A polyomino of 13 squares in the magnetic field B = 1.5

· ■ · · · ·
· ■ ■ ■ · ·
■ ■ ■ ■ ■ ■
· ■ ■ ■ · ·

These unit squares have the origin at the picture's lower left corner. Bound the lowest eigenvalue λ₁ of the continuum (−i∇ − A)², with curl A = B and hard walls.

Bounds, including that on |A|, are rounded outwards (lower ones down, upper ones up). Percentages come from the printed bounds.

The flux is 1.5×13/2π = 3.10 quanta. Take A = B(−0.6y + 1.2, 0.4x − 1.1).

hull corner | A/B | squared
(0, 1) | (0.6, −1.1) | 1.57
(1, 0) | (1.2, −0.7) | 1.93
(4, 0) | (1.2, 0.5) | 1.69
(6, 1) | (0.6, 1.3) | 2.05
(6, 2) | (0, 1.3) | 1.69
(2, 4) | (−1.2, −0.3) | 1.53
(1, 4) | (−1.2, −0.7) | 1.93
(0, 2) | (0, −1.1) | 1.21

So |A| ≤ 1.44B, and by the triangle inequality no √λₙ moves faster than 1.44 per unit of B. If the bound so carried for level n exceeds Ritz value n − 1, Lehmann–Goerisch restores tight lower bounds below n. Each step thus spends at least one level. At B = 0, where Lehmann–Goerisch starts the chain from Liu's bound on a higher level, 2.0155 ≤ λ₁ ≤ 2.0158. Each row carries one bound to the next field, checks it against the Ritz value below it, and encloses λ₁ there.

at the old B | new B | carried bound | Ritz | λ₁
λ₂₂ ≥ 28.96 | 0.05 | (√28.96 − 0.072)² ≥ 28.19 | λ₂₁ ≤ 27.82 | 2.015 to 2.017
λ₂₁ ≥ 27.53 | 0.14 | (√27.53 − 0.1296)² ≥ 26.18 | λ₂₀ ≤ 26.03 | 2.018 to 2.019
λ₂₀ ≥ 25.77 | 0.15 | (√25.77 − 0.0144)² ≥ 25.62 | λ₁₉ ≤ 25.37 | 2.019 to 2.020
λ₁₉ ≥ 25.20 | 0.22 | (√25.20 − 0.1008)² ≥ 24.19 | λ₁₈ ≤ 24.01 | 2.023 to 2.024
λ₁₈ ≥ 23.81 | 0.36 | (√23.81 − 0.2016)² ≥ 21.88 | λ₁₇ ≤ 21.73 | 2.035 to 2.036
λ₁₆ ≥ 21.40 | 0.52 | (√21.40 − 0.2304)² ≥ 19.32 | λ₁₅ ≤ 19.23 | 2.057 to 2.058
λ₁₃ ≥ 18.78 | 0.73 | (√18.78 − 0.3024)² ≥ 16.25 | λ₁₂ ≤ 16.13 | 2.098 to 2.099
λ₁₂ ≥ 16.05 | 0.77 | (√16.05 − 0.0576)² ≥ 15.59 | λ₁₁ ≤ 15.47 | 2.107 to 2.108
λ₁₁ ≥ 15.38 | 0.84 | (√15.38 − 0.1008)² ≥ 14.59 | λ₁₀ ≤ 14.51 | 2.124 to 2.125
λ₁₀ ≥ 14.37 | 0.92 | (√14.37 − 0.1152)² ≥ 13.50 | λ₉ ≤ 13.42 | 2.146 to 2.147
λ₉ ≥ 13.31 | 1.02 | (√13.31 − 0.144)² ≥ 12.28 | λ₈ ≤ 12.22 | 2.175 to 2.177
λ₈ ≥ 12.18 | 1.12 | (√12.18 − 0.144)² ≥ 11.19 | λ₇ ≤ 11.08 | 2.208 to 2.209
λ₇ ≥ 11.02 | 1.17 | (√11.02 − 0.072)² ≥ 10.54 | λ₆ ≤ 10.38 | 2.225 to 2.227
λ₆ ≥ 10.30 | 1.22 | (√10.30 − 0.072)² ≥ 9.843 | λ₅ ≤ 9.640 | 2.243 to 2.245
λ₅ ≥ 9.579 | 1.5 | (√9.579 − 0.4032)² ≥ 7.245 | λ₄ ≤ 7.051 | 2.35771 to 2.35794

After 15 steps with 2051 quintic functions (5.6 s), 2.35771 ≤ λ₁ ≤ 2.35794, a width of 0.067% of the magnetic shift, which is about 2.35794 − 2.0155 = 0.34244. Also 4.073 ≤ λ₂ ≤ 4.075 and 6.519 ≤ λ₃ ≤ 6.529. The Landau bound λ₁ ≥ B reaches 64% of λ₁, and the diamagnetic bound, which is the field-free 2.0155, reaches 85%. Uncertified, the field-free state has the position covariance C ≈ [0.360, −0.008; −0.008, 0.291], so its shift B² det C/tr C ≈ 0.362 in the best linear gauge is 1.06 times the true one.